Gap of the AKLT model on a decorated honeycomb lattice

Put a spin 3/2 on each vertex of degree 3 of the honeycomb lattice (the hubs), and 4 spins 1 along each edge. H sums, over neighbouring pairs, the projector on their highest total spin. Its unique ground state Ω has one spin-½ singlet on each bond. Bound the gap Δ on all large tori.

All bounds and ranges are rounded outwards (lower limits down, upper ones up). The percentage width comes from the printed bounds.

A star is a hub with ℓ sites on each leg. Its zero-energy states are labelled by a free spin ½ at the end of each leg. Their Gram matrix is the hub's symmetrizer, with each site multiplying its leg's σᶻ by −1/3 and σˣ, σʸ by −1/3. Normalized to mean 1, it has the eigenvalues
ℓ = 1: 8/9 (×4), 10/9 (×4)
ℓ = 2: 80/81 (×4), 82/81 (×4)

Neighbouring stars share 2ℓ − 4 sites. Let δ be the cosine of the least nonzero angle between their zero-energy spaces, which such Gram matrices determine. The projectors P on the stars' excited states obey {P,P′} ≥ −δ(P + P′), and other pairs commute. So ΣP has a gap of at least 1 − 3δ:
ℓ | shared sites b | (1/3)ᵇ, for comparison | δ ≤ | 1 − 3δ ≥ | seconds, including any work on the star's gap below
3 | 2 | 0.111 | 0.112 | 0.664 | 0.1
4 | 4 | 0.0123 | 0.0125 | 0.962 | 0.1

The star with ℓ = 1 can be diagonalized. Its lowest sectors:
Sᶻ | states | zero modes | next level ≥
1/2 | 22 | 3 | 0.2834
3/2 | 17 | 1 | 0.2834
5/2 | 10 | 0 | 0.2834
7/2 | 4 | 0 | 1.1999
Longer legs are glued on one at a time, each sharing one site with the star. Parts with gaps e and e′, whose zero-energy spaces meet at cosine d, have a joint gap of at least [e + e′ − √((e − e′)² + 4ee′d²)]/2. A star's terms add up to at least eP, and no bond lies in more than two stars, so H ≥ (e/2)ΣP.
For ℓ = 3, a leg has e′ ≥ 0.4999. The steps have d ≤ 0.454, 0.429, 0.387 and leave e ≥ 0.189, 0.14, 0.112. So Δ ≥ 0.112 × 0.664/2 ≥ 0.0371.
For ℓ = 4, a leg has e′ ≥ 0.4489. The steps have d ≤ 0.433, 0.386, 0.344 and leave e ≥ 0.19, 0.147, 0.123. So Δ ≥ 0.123 × 0.962/2 ≥ 0.0591.

Upper bound. Act on Ω with Σ(−1)ⁱuᵢOᵢ over the spins 1 of one edge, which by symmetry gives a state orthogonal to it. On that edge and its two hubs, Ω is an unknown mixture within 9 zero-energy states, so the trial energy lies between the extreme eigenvalues of a problem of that size. Where O = Sᶻ and S⁺ share a u, only the better is listed:
O | u | trial energy
Sᶻ | 1, 1, 1, 1 | 0.385 to 0.457
S⁺ | 1, 1, 1, 1 | 0.392 to 0.457
S⁺ | 5, 4, 4, 5 | 0.388 to 0.458

So the model is gapped, with 0.0591 ≤ Δ ≤ 0.457, a width of 87% of the upper bound.